An electron in a nanocrystal of tetrahedral symmetry with 16 facets

In nm, the crystal is cut out by x + y ≤ 5 and x + y − z ≤ 6, with their images under permutations of x, y and z and changes of two signs. Bound the lowest eigenvalue λ of the continuum −∇² with hard walls, and the confinement energy 38.1λ/m meV for an effective mass of m = 0.1 electron masses.

Bounds are rounded outwards (lower ones down, upper ones up). Gaps, percentages and energies in meV come from the printed bounds.

facet | copies | corners | area | distance from (0, 0, 0) | copies×area/distance
x + y = 5 | 12 | (5, 0, 0), (4, 1, −1), (1, 4, −1), (0, 5, 0), (5/2, 5/2, 5/2) | 41√2/4 | 5√2/2 | 246/5
x + y − z = 6 | 4 | (1, 1, −4), (1, 4, −1), (4, 1, −1) | 9√3/2 | 2√3 | 9

The volume is 205 + 36 = 241, and a ball of that volume has a lower level (Faber–Krahn), so λ ≥ 0.6622. A trial state that is constant on scaled copies of the surface gives λ ≤ π²Σ(area/distance)/(3×volume) ≈ π²×58.200/(3×241.00), at most 0.7945.

The section at height z or −z has the area S = 50 − 4z² for 0 ≤ z ≤ 1, 59 − 12z − z² for 1 ≤ z ≤ 5/2, 84 − 32z + 3z² for 5/2 ≤ z ≤ 4 and 100 − 40z + 4z² for 4 ≤ z ≤ 5. By Faber–Krahn in the plane it costs at least V = (2.4048255…)²π/S, so the lowest level of −f″ + Vf is a lower bound. With each slab's least V, integrate −f″ + Vf = 0.601f downwards from f(5) = 0:

down to z | largest S | V ≥ | −f′/f
4.75 | 0.2500 | 72.6 | 8.73
4.5 | 1.000 | 18.1 | 4.56
4.25 | 2.250 | 8.07 | 3.11
4 | 4.000 | 4.54 | 2.34
3.75 | 6.188 | 2.93 | 1.86
3.5 | 8.750 | 2.07 | 1.53
3.25 | 11.69 | 1.55 | 1.28
3 | 15.00 | 1.21 | 1.09
2.75 | 18.69 | 0.972 | 0.929
2.5 | 22.75 | 0.798 | 0.794
2.25 | 26.94 | 0.674 | 0.678
2 | 31.00 | 0.586 | 0.576
1.75 | 34.938 | 0.520 | 0.486
1.5 | 38.75 | 0.468 | 0.403
1.25 | 42.44 | 0.428 | 0.327
1 | 46.00 | 0.394 | 0.254
0.75 | 47.75 | 0.380 | 0.187
0.5 | 49.00 | 0.370 | 0.123
0.25 | 49.75 | 0.365 | 0.062
0 | 50.00 | 0.363 | 0.0019

With no node and f still growing at the middle, λ ≥ 0.601. Among states even under x ↔ y and x ↔ −y, Liu's Crouzeix–Raviart bound (12220 faces) puts the first two levels above 0.647 and 1.22. Given the second, Lehmann–Goerisch turns each Ritz upper bound into a lower one, here with polynomials on 66 tetrahedra:

degree | functions | lower | upper | gap/upper | time
2 | 82 | 0.675 | 0.713 | 5.3% | 20 ms
3 | 282 | 0.6952 | 0.6966 | 0.20% | 30 ms
4 | 676 | 0.69589 | 0.69616 | 0.039% | 70 ms
6 | 2310 | 0.696038 | 0.696078 | 0.0057% | 0.5 s

With 0.696038 ≤ λ ≤ 0.696078, the energy is 265.190 to 265.206 meV, of which Faber–Krahn proves 95% and the slices 86%. The lowest level that is odd under x ↔ y lies in [1.4131, 1.4144], by the same method, so it is 273.18 to 273.70 meV higher.